An electron in a hard sphere with a transverse electric field and a magnetic field

In atomic units and without spin, H = ½(p + A)² + 6x, with A = 5(−y, x, 0), in the continuum ball r < 1, with ψ = 0 at its wall. Enclose E, the lowest level with even parity in z. Levels are counted within that sector.

Bounds are rounded outwards (lower ones and floors down, upper ones up). Gaps come from the printed numbers.

Split off U = 6x + 12.5(x² + y²), which is at least −6 in the ball. The rest, including 5L_z, separates, and local energies bound its first levels:
level | orbital (m) | at least | with U = −6
1 | 1s | 4.93 | −1.07
2 | 2p (−1) | 5.09 | −0.91
3 | 3d (−2) | 6.60 | 0.60
4 | 4f (−3) | 9.41 | 3.41
5 | 5g (−4) | 13.47 | 7.47
6 | 2p (1) | 15.09 | 9.09
7 | 3d (0) | 16.60 | 10.60
8 | 6h (−5) | 18.76 | 12.76

Try f = (1 − r)Y(0, 0), where Y(ℓ, m) are normalized spherical harmonics with Condon–Shortley signs.
  xY(0, 0) = r[−(√6/6)Y(1, 1) + (√6/6)Y(1, −1)], and ⟨r⟩ = 1/2.
  (x² + y²)Y(0, 0) = r²[(2/3)Y(0, 0) − (2√5/15)Y(2, 0)], and ⟨r²⟩ = 2/7.
With ⟨½p²⟩ = 5, E ≤ 5 + 50/21 ≤ 7.39, and the variance is 13.87. Temple's bound E ≥ ⟨H⟩ − variance/(ρ − ⟨H⟩) needs a floor ρ under level 2 but above ⟨H⟩, and −0.91 is too low.

To raise it, replace U by sU − 6(1 − s), so that every level rises with s. A floor ρ for one level then stays valid at larger s. There, each negative root of (H − ρ)v = μ(H − ρ)²v in a basis gives a floor ρ + 1/μ for one of the levels below (Lehmann). With 455 polynomials, and each s chosen beforehand from their Ritz values:
s | floor used | new floors, from level 1 | seconds, given the matrices
0.2 | 12.76 for level 8 | 0.46, 1.09, 2.75, 5.69, 9.86, 11.01, 12.30 | 0.07
0.3 | 12.30 for level 7 | 1.20, 2.06, 3.82, 6.83, 11.06, 11.95 | 0.08
0.35 | 11.95 for level 6 | 1.56, 2.54, 4.36, 7.40, 11.66 | 0.08
0.7 | 11.66 for level 5 | 4.07, 5.75, 8.04, 11.36 | 0.08
1 | 11.36 for level 4 | 6.18, 8.37, 11.10 | 0.08
With ρ = 8.37 as the floor for level 2, the single function f gives about 7.381 − 13.87/0.989, so E ≥ −7. Four orthogonal functions, each normalized, do better:
function | row of H | row of H² | coefficient
(1 − r)Y(0, 0) | 7.381, 1.309, 0, 0 | 68.35, 24.99, 10.40, 2.27 | 10
r(1 − r)Y(1, −1) | 1.309, 9.667, 4.648, 1.732 | 24.99, 147.06, 306.99, 44.88 | −9
r(1 − r)(r − 5/8)Y(1, −1) | 0, 4.648, 31.655, 0.805 | 10.40, 306.99, 1606.37, 58.91 | 2
r²(1 − r)Y(2, −2) | 0, 1.732, 0.805, 13.455 | 2.27, 44.88, 58.91, 352.33 | 1
That mixture has ⟨H⟩ ≈ 1230.298/186 ≈ 6.615, ⟨H²⟩ ≈ 9864.03/186 ≈ 53.03 and variance 9.27, so 1.3 ≤ E ≤ 6.7.

Lehmann's lower bound is Temple's for the best mixture. Here it and Ritz's upper bound use polynomials in r, x, y and z that vanish at the wall, and Δ ≈ 2.19 is the distance to level 2.
degree | functions | Lehmann from 8.37 | Ritz | gap/Δ | seconds, given the matrices
1 | 1 | −7 | 8 | 6.8 | 0.005
2 | 4 | 0.5 | 6.7 | 2.8 | 0.004
3 | 10 | 5.43 | 6.28 | 0.39 | 0.004
4 | 20 | 6.06 | 6.20 | 0.064 | 0.005
5 | 35 | 6.170 | 6.183 | 0.0059 | 0.006
7 | 84 | 6.18090 | 6.18117 | 1.2e-4 | 0.008
9 | 165 | 6.1811574 | 6.1811602 | 1.3e-6 | 0.02
11 | 286 | 6.1811601068 | 6.1811601130 | 2.8e-9 | 0.06
The first floor, −0.91, is below E itself.

The best function has ⟨x⟩ ≈ −0.256 (f has 0) and ⟨x² + y²⟩ ≈ 0.200 (f has 0.190), and its largest weights are 0.6804 on Y(0, 0), 0.2759 on Y(1, −1), 0.0321 on Y(2, −2), 0.0065 on Y(1, 1) and 0.0023 on Y(2, 0) (uncertified).

Scaling the applied fields:
factor | steps in s | level 2's floor before | after | lower | upper
0.1 | 1 | 8.99 | 9.63 | 4.9517 | 4.9518
0.3 | 1 | 6.79 | 8.91 | 5.0836 | 5.0837
0.7 | 2 | 2.39 | 8.27 | 5.6481 | 5.6482
1 | 5 | −0.91 | 8.37 | 6.1811 | 6.1812
Factor 1.3 was skipped, as level 2's floor would lie barely above E.